The saturation field of a spin-½ Heisenberg strip with two sites, two triangles and one square per cell

Each cell n ∈ ℤ has spins aₙ and bₙ of length ½ (ħ = 1), and

H = H₀ − h Sᶻ_total, with H₀ = Σₙ [aₙ·bₙ + aₙ·bₙ₊₁ + aₙ·aₙ₊₂ + bₙ·bₙ₊₂ + bₙ·aₙ₊₂].

Bracket h_sat, the least h at which the polarized state is a ground state.

Upper bounds are rounded up.

The polarized state has ⟨H₀⟩ = 1.25 per cell. A magnon (one spin lowered by a step) of momentum k costs an eigenvalue of h + T, where the Hermitian matrix T has

T_aa = −2.5 + cos 2k, T_bb = −2.5 + cos 2k, T_ab = 0.5 (1 + e^(ik) + e^(−2ik)).

With u = cos k, det(h + T) = h² + 4u²h − 7h + 4u⁴ − 2u³ − 15u² + u + 12. This is h(h − 3) at k = 0 and (h − 2)(h − 1) at k = π. Over all k, the largest root in h occurs at k ≈ 0.567π. Below it a magnon lowers the energy, so h_sat ≥ h₁ ≈ 4.108645.

For each spin let ν = ½ − Sᶻ and β = S⁺. Then, summing the quadratic form over sites, H = const + β†(h + T)β + V, with

V = Σₙ [ν(aₙ)ν(bₙ) + ν(aₙ)ν(bₙ₊₁) + ν(aₙ)ν(aₙ₊₂) + ν(bₙ)ν(bₙ₊₂) + ν(bₙ)ν(aₙ₊₂)].

Every part is nonnegative at h₁, so h_sat = h₁ exactly.

For comparison, H is the sum of the translates of

K = (1/3) (a₁·b₁ + a₂·b₂ + a₃·b₃) + (1/2) (a₁·b₂ + a₂·b₃) + a₁·a₃ + b₁·b₃ + b₁·a₃ − h[(1/3) (aᶻ₁ + aᶻ₂ + aᶻ₃ + bᶻ₁ + bᶻ₂ + bᶻ₃)],

whose polarized state lies below all its states with 1, 2, 3 and 4 magnons beyond h ≈ 5.401, 4.238, 3.167 and 2.119 respectively (no larger number needs more than the highest of these), so h_sat ≤ 5.401. Adding to K the best terms that cancel between translates gives 4.10865.

With coupling g on bₙ·aₙ₊₂, the cluster a₁…b₄ confirms each h₁ as h_sat to 0.00001:

g | h₁ | reached at
−1 | 3.6883 | k ≈ 0.450π
0.25 | 3.7514 | k ≈ 0.491π
0.5 | 3.8165 | k ≈ 0.521π
1.5 | 4.5183 | k ≈ 0.585π
2 | 4.9701 | k ≈ 0.594π
3 | 5.9202 | k ≈ 0.602π